A lower bound from overlapping impurity models for a C₂₄H₁₄ hydrocarbon with two pentagons and four hexagons in the Hubbard model

The molecule is C₂₄H₁₄, with the SMILES C1=C2C(=C3C=CC=CC3=C3C4=CC=CC=C4C=C32)C2=CC=CC=C12. Its 24 carbons, numbered in that order, have one π orbital each, and the 29 bonds are 1–2–…–18, 19–20–21–22–23–24, 1–24, 2–18, 3–19, 4–9, 10–18, 11–16 and 19–24. The Hamiltonian is H = −t Σ hᵢⱼ + U Σ nᵢ↑nᵢ↓, where hᵢⱼ = Σσ (c†ᵢσ cⱼσ + h.c.) hops along a bond. Here t = 1 and U = 3, so energies are in units of t.

We bound E₀, the lowest energy of this finite lattice model with 24 π electrons, by writing H as small impurity models plus free electrons.

Bounds are rounded outwards (lower ones down, upper ones up). Gaps and their percentages come from the printed numbers.

The Hückel levels are −2.636, −2.309, −2.073, −1.755, −1.532, −1.328, −1.269, −1 (three times), −0.460, −0.347, −0.131, 0.751, 1 (three times), 1.323, 1.361, 1.631, 1.879, 2.182, 2.217 and 2.496, so 24 free electrons close a shell below a gap of 0.216. The best determinant found, which breaks spin symmetry with |n↑ − n↓| up to 0.67, gives −16.251 and a matrix-product state of bond dimension 320 gives E₀ ≤ −18.943. The difference, 2.692, serves as the correlation energy.

Let P be the spin-summed density matrix of free electrons at a temperature τ. For τ = 0.7, the best of seven tried for single atoms, the chemical potential is −0.01 and the occupations, each rounded from its full value, are 1.95, 1.93, 1.90, 1.85, 1.80, 1.74, 1.72, 1.61 (×3), 1.31, 1.24, 1.09, 0.50, 0.38 (×3), 0.26, 0.25, 0.17, 0.13, 0.08 (×2) and 0.05. In P, atom i is tied to just one other orbital, its bath fᵢ ∝ Σ Pᵢⱼcⱼ over j ≠ i. Since 3n↑n↓ = 1.5(n − 1)² + 1.5(n − 1), we take from H, for each atom, the two-orbital piece 1.5(nᵢ − 1)² − vΣσ(c†ᵢσfᵢσ + h.c.) + a(nᵢ − 1) + b(Σσ f†ᵢσfᵢσ − 1), with fᵢ normalized. What remains has no interaction, and the lowest energies of all the parts add up to a lower bound, although the fᵢ overlap. A piece's lowest energy is taken over all electron numbers. Below, fᵢ is row i of 100P, rounded and without its smallest entries, for the first of the equivalent atoms; v, a and b are tuned; and the slack is the piece's mean in the symmetry-averaged trial state less its bound.

atoms | fᵢ ∝ | v | a | b | energy ≥ | slack
1, 17 | 46c₂ + 46c₂₄ − 5c₁₇ − 4c₃ − 4c₄ − 4c₁₀ − 4c₁₉ − 4c₂₀ − 4c₂₂ | 0.5 | 0.16 | 0.14 | −0.5001 | 0.164
2, 18 | 46c₁ + 43c₃ + 42c₁₈ − 7c₉ − 5c₂₃ − 4c₅ − 4c₁₆ − 4c₁₉ − 4c₂₀ − 4c₂₄ − 3c₁₁ | 0.58 | 0.1 | 0.11 | −0.6314 | 0.131
3, 10 | 43c₂ + 43c₄ + 42c₁₉ − 7c₁₀ − 4c₁ − 4c₆ − 4c₁₇ − 4c₂₁ − 4c₂₄ − 3c₈ − 3c₂₃ | 0.56 | 0.17 | 0.19 | −0.5980 | 0.165
4, 9 | 46c₅ + 43c₃ + 43c₉ − 10c₇ − 7c₁₈ − 4c₁ − 4c₂₀ − 4c₂₄ − 3c₁₁ | 0.66 | 0.09 | 0.05 | −0.7684 | 0.120
5, 8 | 51c₆ + 46c₄ − 10c₈ − 4c₂ − 4c₁₉ − 3c₁₀ | 0.54 | 0.1 | 0.05 | −0.5652 | 0.092
6, 7 | 51c₅ + 50c₇ − 10c₉ − 4c₃ | 0.57 | 0.12 | 0.06 | −0.6150 | 0.092
11, 19 | 47c₁₂ + 42c₁₀ + 42c₁₆ − 10c₁₄ − 4c₈ − 4c₁₇ − 4c₁₈ − 3c₂ − 3c₄ | 0.63 | 0.12 | 0.18 | −0.7168 | 0.121
12, 20 | 51c₁₃ + 47c₁₁ − 10c₁₅ − 4c₉ − 4c₁₇ − 4c₁₈ | 0.53 | 0.08 | 0.08 | −0.5485 | 0.093
13, 21 | 51c₁₂ + 50c₁₄ − 9c₁₆ − 4c₁₀ | 0.57 | 0.08 | 0.09 | −0.6146 | 0.091
14, 22 | 51c₁₅ + 50c₁₃ − 10c₁₁ − 4c₁₇ | 0.55 | 0.07 | 0.08 | −0.5814 | 0.085
15, 23 | 51c₁₄ + 46c₁₆ − 10c₁₂ − 5c₁₈ − 3c₁₀ | 0.54 | 0.1 | 0.09 | −0.5649 | 0.098
16, 24 | 46c₁₅ + 46c₁₇ + 42c₁₁ − 9c₁₃ − 4c₂ − 4c₉ − 4c₁₀ − 4c₁₈ | 0.68 | 0.13 | 0.17 | −0.8033 | 0.120

The 24 pieces add up to at least −15.0152. H's one-body matrix less theirs has eigenvalues e = −1.5103, −1.1660, −0.8228, −0.6488, −0.5155, −0.3881, −0.3710, −0.2346, −0.1937, −0.1921, −0.1292, −0.1289, −0.1285, −0.1282, −0.1273, −0.1106 (twice), −0.0867, −0.0455, 0.0392, 0.2527, 0.4052, 0.4163 and 0.7052, and the remainder is Σ e(n − 1) over those orbitals. With 24 electrons Σ e(n − 1) is at least −7.383, so E₀ ≥ −7.383 − 15.0152 = −22.3982. The 24 pieces' slacks add up to 2.744, which is 79% of the 3.4552 between this and the upper bound. The pieces take so much hopping that the gap at the Fermi level shrinks from 0.216 to almost nothing in the remainder.

With P unrounded, τ sets how far the baths reach. A piece can also be a bond with its baths (orthogonalized to it and each other), any one-body terms and tuned shares of U. Each bound is found and verified in about 0.3 s for atoms and 3.3 s for bonds, and gaps are shares of the correlation energy.

τ | neighbours' share of Σ Pᵢⱼ², i ≠ j | E₀ ≥ from 24 atoms | gap | E₀ ≥ from 29 bonds | gap
0.1 | 88% | −24.061 | 190% | −21.861 | 108%
0.2 | 90% | −23.393 | 165% | −21.467 | 94%
0.3 | 91% | −23.038 | 152% | −21.203 | 84%
0.5 | 95% | −22.559 | 134% | −20.773 | 68%
0.7 | 97% | −22.410 | 129% | −20.556 | 60%
1 | 99% | −22.491 | 132% | −20.490 | 57%
2 | 99.9% | −22.912 | 147% | −20.809 | 69%

Without baths, the bounds and gaps are −33.370 (536%) for atoms, −29.475 (391%) for bonds, −24.733 (215%) for triples and −21.954 (112%) for connected sets of four. At best, −20.490 ≤ E₀ ≤ −18.943. At other U, the best of those temperatures give:

U | best determinant | E₀ ≤ | τ | E₀ ≥ from atoms | gap | τ | E₀ ≥ from bonds | gap
2 | −21.522 | −22.948 | 0.5 | −25.320 | 166% | 0.7 | −24.091 | 80%
4 | −12.714 | −15.755 | 1 | −19.899 | 136% | 1 | −17.530 | 58%
8 | −6.636 | −8.867 | 2 | −12.996 | 185% | 2 | −10.400 | 69%